Ground-state bootstrap of a pair of double wells

On the whole of ℝ², with ħ = 1, H = ½(p_x² + p_y²) + V and
  V = −0.5(x² + y²) + 0.1(x⁴ + y⁴) + (x² − y²)².
Bound the ground energy E₀ on both sides.

Bounds, including derived ones, are rounded outwards (lower ones down, upper ones up). Widths, growth factors and percentages come from the printed numbers, and keep two significant digits.

Expanded, V = 1.1x⁴ − 2x²y² + 1.1y⁴ − 0.5x² − 0.5y². The ground state is invariant under y → −y, x → −x and (x, y) → (y, x). The partial derivatives of V are
  V_x = 4.4x³ − 4xy² − x
  V_y = −4x²y + 4.4y³ − y
Stationarity, ⟨[H, O]⟩ = 0, gives
  O = xp_x: ⟨p_x²⟩ = 4.4⟨x⁴⟩ − 4⟨x²y²⟩ − ⟨x²⟩
So E₀ = ⟨ε⟩, with ε = 3.3x⁴ − 6x²y² + 3.3y⁴ − x² − y².

Every state has ⟨O†O⟩ ≥ 0, and the ground state also has ⟨O†[H, O]⟩ ≥ 0, as O cannot lower its energy. For O = ∂_x + W, with a polynomial W, these are ⟨P⟩ ≥ 0 and ⟨N⟩ ≥ 0, where
  P = xV_x + W² − W_x, N = ½V_xx − 2WV_x + 0.5|∇W|², and likewise in the other variables.

From below:
  O = ∂_x + 0.2x: P₁ = 4.4x⁴ − 4x²y² − 0.96x² − 0.2
  O = ∂_y + 0.2y: P₂ = −4x²y² + 4.4y⁴ − 0.96y² − 0.2
  ε − 0.5P₁ − 0.5P₂ = 1.1x⁴ − 2x²y² + 1.1y⁴ − 0.52x² − 0.52y² + 0.2
This equals −1.2 + vᵀGv, where the positive pivots of G's Gaussian elimination show that it is a sum of squares:
  v = (y², x², 1), G = [1.1, −1, −0.26; −1, 1.1, −0.26; −0.26, −0.26, 1.4], pivots ≈ 1.1, 0.19, 0.048
Hence E₀ ≥ −1.2.

From above:
  O = ∂_x + 6.2x: N₃ = −54.56x⁴ + 49.6x²y² + 19x² − 2y² + 18.72
  O = ∂_y + 6.2y: N₄ = 49.6x²y² − 54.56y⁴ − 2x² + 19y² + 18.72
  −ε − 0.062N₃ − 0.062N₄ = 0.08272x⁴ − 0.1504x²y² + 0.08272y⁴ − 0.054x² − 0.054y² − 2.32128
This equals −2.6 + vᵀGv:
  v = (y², x², 1), G = [0.08272, −0.0752, −0.027; −0.0752, 0.08272, −0.027; −0.027, −0.027, 0.27872], pivots ≈ 0.083, 0.014, 0.085
Hence E₀ ≤ 2.6.

From below:
  O = ∂_x + 0.55x + 0.68x³ − 0.74xy²: P₅ = 0.4624x⁶ − 1.0064x⁴y² + 0.5476x²y⁴ + 5.148x⁴ − 4.814x²y² − 2.7375x² + 0.74y² − 0.55
  O = ∂_x + 0.4x + 0.73x³ − 0.66xy²: N₆ = −6.424x⁶ + 11.648x⁴y² − 5.28x²y⁴ + 0.33805x⁴ + 1.3058x²y² + 0.2178y⁴ + 8.276x² − 2.264y² − 0.42
  O = ∂_y + 0.55y − 0.74x²y + 0.68y³: P₇ = 0.5476x⁴y² − 1.0064x²y⁴ + 0.4624y⁶ − 4.814x²y² + 5.148y⁴ + 0.74x² − 2.7375y² − 0.55
  O = ∂_y + 0.4y − 0.66x²y + 0.73y³: N₈ = −5.28x⁴y² + 11.648x²y⁴ − 6.424y⁶ + 0.2178x⁴ + 1.3058x²y² + 0.33805y⁴ − 2.264x² + 8.276y² − 0.42
  ε − 0.636P₅ − 0.0458N₆ − 0.636P₇ − 0.0458N₈ = 0.0001328x⁶ + 0.0001424x⁴y² + 0.0001424x²y⁴ + 0.0001328y⁶ + 0.00041407x⁴ + 0.00379672x²y² + 0.00041407y⁴ − 0.0049396x² − 0.0049396y² + 0.738072
This equals 0.729 + 0.002x²y² + Σ vᵀGv:
  v = (y², x², 1), G = [0.00113407, 0.00109836, −0.0029698; 0.00109836, 0.00113407, −0.0029698; −0.0029698, −0.0029698, 0.009072], pivots ≈ 0.0011, 7.0×10⁻⁵, 0.0012
  v = (xy², x³, x), G = [0.0001424, 0.0000712, −0.0002; 0.0000712, 0.0001328, −0.00036; −0.0002, −0.00036, 0.001], pivots ≈ 1.4×10⁻⁴, 9.7×10⁻⁵, 2.4×10⁻⁵
  v = (y³, y), G = [0.0001328, −0.00036; −0.00036, 0.001], pivots ≈ 1.3×10⁻⁴, 2.4×10⁻⁵
Hence E₀ ≥ 0.729.

Give weight 1 to x and y and weight 2 to each momentum. Both conditions, for all O up to a total weight, and stationarity, for products of two such O, form a semidefinite program in the moments. Its least and greatest ⟨H⟩ bound E₀, and its duals are checked exactly. The width between the bounds is relative to the zero-point energy, E₀ − min V ≈ 2.03.

constraints | free moments | lower | upper | width | seconds
⟨V⟩ with position moments only | 3 | −1.2501 | none | — | 0.01
weight 2, without ⟨O†[H, O]⟩ ≥ 0 | 3 | −1.16 | none | — | 0.02
weight 2 (8 operators) | 3 | −1.16 | 2.51 | 1.8 | 0.04
weight 3 (16 operators) | 6 | 0.740 | 1.39 | 0.32 | 0.06
weight 4 (30 operators) | 10 | 0.7766 | 0.89 | 0.056 | 0.08
weight 5 (50 operators) | 15 | 0.780022 | 0.78092 | 4.4×10⁻⁴ | 0.1
weight 6 (80 operators) | 21 | 0.7801100 | 0.780138 | 1.4×10⁻⁵ | 0.3
weight 7 (120 operators) | 29 | 0.78011551 | 0.78011585 | 1.7×10⁻⁷ | 0.9

Trial states give E₀ ≤ 0.837 (Hartree product) and E₀ ≤ 0.78011561 (44 oscillator states a variable). The bootstrap's upper bound passes the first at weight 5.

With constraints left out at weight 5, each bound's distance from the opposite end of the best interval, [0.78011551, 0.78011561], grows by the factor in brackets:

restriction | lower | upper
no product of two momenta | 0.7787 (×15) | 0.830 (×62)
no O above weight 2 mixes variables | 0.738 (×450) | 1.46 (×850)
⟨O†O⟩ only without momenta | 0.7725 (×81) | 0.827 (×58)
⟨O†[H, O]⟩ ≥ 0 only to weight 4, stationarity kept | 0.7766 (×38) | 0.89 (×140)
⟨O†O⟩ only to weight 4 | 0.77965 (×5.0) | 0.795 (×19)

The same constraints bound other means. The further columns are uncertified.

mean of | certified at weight 5 | a loose optimum at weight 2, without ⟨O†[H, O]⟩ ≥ 0 | Hartree product state
x² | [0.46942, 0.47020] | 2.59 | 0.40
x²y² | [0.3252, 0.3265] | 6.72 | 0.16
x⁴ | [0.5561, 0.5576] | 6.72 | 0.40
p_x² | [0.67654, 0.67725] | 0.096 | 0.69

O = x − 0.1x³ + 0.21xy² has zero mean, ⟨O[H, O]⟩ ≤ 0.5033 and ⟨O²⟩ ≥ 0.5058, so E₁ − E₀ ≤ 0.996 (diagonalization gives 0.986). A Gaussian with variances 0.34 and 0.34 gives E₀ ≤ 0.928, above the best upper bound by 7.3% of the zero-point energy. The harmonic approximation min V + ½Σω, with min V ≈ −1.25 and ω ≈ 1.41, 6.48, gives 2.695, which is provably too high.